Moment hierarchy for a compass-type model on a 1/4-depleted square lattice, K = (1, 1)

Spins 1/2 with Pauli matrices σ = (X, Y, Z) sit on an infinite square lattice with 1/4 of its sites removed. Its 2D cell has three sites (A1, A2, B), and A2(1,0) is A2 shifted by (1,0) cells. Each cell's four bonds form two symmetry classes:
class 1, K₁ = 1: x-bonds A1–A2, A1–A2(1,0) (making chains)
class 2, K₂ = 1: y-bond A1–B(0,−1); z-bond A2–B (making three-site paths)
H = Σ K σᵞᵢσᵞⱼ counts each bond once. Here γ is the bond's own axis. Bound the ground-state energy per site, e.

Bounds and proved ranges are rounded outwards (lower ends down, upper ends up). Gaps and percentages come from the printed numbers.

Let k₁, k₂ be the means of ⟨σᵞσᵞ⟩ over each class. Then e = (2/3)k₁ + (2/3)k₂. A symmetry that permutes the bonds' axes permutes X, Y and Z with them, by a rotation that includes time reversal if the permutation is odd. Squares give a first bound. Products are symmetrized, so that anticommuting strings cancel, and a string outside H is bounded by ±1.
Call A1 site 0 and A2, A2(1,0), B(0,−1) sites 1 to 3, with T₁ = X₀X₁+X₀X₂ and T₂ = Y₀Y₃. For V = 1.4 + 0.5 T₁ + T₂,
  0 ≤ V² = 1.96 + 1.4 T₁ + 2.8 T₂ + 0.25 T₁² + T₁T₂ + T₂².
On average T₁ = 2k₁, T₂ = k₂, T₁² ≤ 4, T₁T₂ = 0 and T₂² = 1, so 2.8 k₁ + 2.8 k₂ ≥ −3.96.
Multiplying by 5/21 gives e ≥ −0.9429.

Any state bounds e from above. These repeat a unit along the given cell vectors, perhaps with commuting or disjoint gates on top, so that interval arithmetic can evaluate them on the infinite lattice.
optimized unit | repeated by | e ≤
three unentangled spins | (1,0) (0,1) | −0.75 + 10⁻⁶
three spins with 4 commuting gates exp(−iθSᶻSᶻ), one a bond, in local axes | (1,0) (0,1) | −0.8230
one 15-site cluster | (2,1) (1,−2) | −0.8259
one 15-site cluster joined by two 4-site and one 3-site gate | (2,−1) (1,2) | −0.8299

The matrix ⟨P†Q⟩ over any list of operators is positive semidefinite in every state. A ground state averaged over symmetries keeps its energy, so entries can be equated under translations and 4 point operations, and many vanish or coincide by spin symmetries and time reversal. Optimizing over the remaining entries, or moments, is a semidefinite program, whose dual certificate is verified in interval arithmetic. Lists are centred on A1 and B, with 1 included, and reach is the sum of an operator's sites' distances from the centre, in bonds. For example, with A1, A2, B(0,−1), A2(1,0) as sites 0 to 3, the matrix's real part includes
P \ Q | X₀ | X₁ | X₃ | iZ₀Y₂
X₀ | 1 | k₁ | k₁ | k₂
X₁ | k₁ | 1 | ⟨X₁X₃⟩ | 0
X₃ | k₁ | ⟨X₁X₃⟩ | 1 | 0
iZ₀Y₂ | k₂ | 0 | 0 | 1

rung | operators added (how many at each centre) | moments | e ≥ | relative gap to −0.8299 | uncertified k₁, k₂ | seconds
1 | X, Y, Z to reach 1 (12+9); H's own bond strings to reach 1 (3+2) | 3 | −0.9429 | 14% | −0.71, −0.71 | <0.1
2 | X, Y, Z to reach 8 (291+285); H's own bond strings to reach 15 (114+114) | 292 | −0.9429 | 14% | −0.71, −0.71 | 0.4
3 | other Pauli strings on bonds to reach 15 (912+912) | 307 | −0.8731 | 5.2% | −0.69, −0.62 | 0.3
4 | products of spins two steps apart to reach 14 (1584+1521) | 589 | −0.8709 | 4.9% | −0.68, −0.63 | 1
5 | three-spin products to reach 20 (3807+3429) | 1109 | −0.8460 | 1.9% | −0.74, −0.53 | 5
6 | three-spin products to reach 21 (4644+4293) | 1206 | −0.8460 | 1.9% | −0.74, −0.53 | 9
Three-spin products live on connected triples.

Starting from rung 5's −0.8460, each group of operators is either dropped or extended by one shell:
operators | e ≥ if dropped | next reach (how many) | moments | e ≥ if extended
X, Y, Z | −0.8471 | not run | – | –
H's own bond strings | −0.8500 | not run | – | –
other Pauli strings on bonds | −0.8471 | not run | – | –
products of spins two steps apart | −0.8490 | not run | – | –
three-spin products | −0.8709 | 21 (4644+4293) | 1206 | −0.8460
Dropping three-spin products costs most, 0.0249 or 155% of that rung's gap. Adding other Pauli strings on bonds gained 0.0698 at first, but only 0.0011 of that is lost by dropping them now.

Rung 5 raises the −0.9429 worked out above to −0.8460, with a separate certificate that isn't printed. So −0.8460 ≤ e ≤ −0.8299, which is 0.0799 to 0.0960 below the unentangled state's −0.75. Diagonalizing 12 sites with periods (2,0) (1,2) gives an uncertified −0.8473, which the lower bound rules out for the infinite lattice. Minimizing and maximizing a mean under rung 5 and e ≤ −0.8299 bounds it too.
symmetry-averaged mean | rung 6, uncertified | best trial state | proved range
k₁ | −0.739 | −0.776 | −0.862 to −0.606
k₂ | −0.530 | −0.469 | −0.639 to −0.383

At other values of K₂, rung 5 and a state with commuting gates, its repeating unit and angles chosen afresh for each row, give these bounds, beside the rung's uncertified means:
K₂ | e ≥ | e ≤ | relative gap | k₁ | k₂
0.25 | −0.6772 | −0.6770 | 0.030% | −0.98 | −0.13
0.5 | −0.7097 | −0.7076 | 0.30% | −0.93 | −0.27
0.75 | −0.7665 | −0.7571 | 1.2% | −0.84 | −0.42
1.25 | −0.9404 | −0.9025 | 4.2% | −0.67 | −0.60
1.5 | −1.0430 | −0.9923 | 5.1% | −0.62 | −0.63
2 | −1.2585 | −1.1924 | 5.5% | −0.57 | −0.66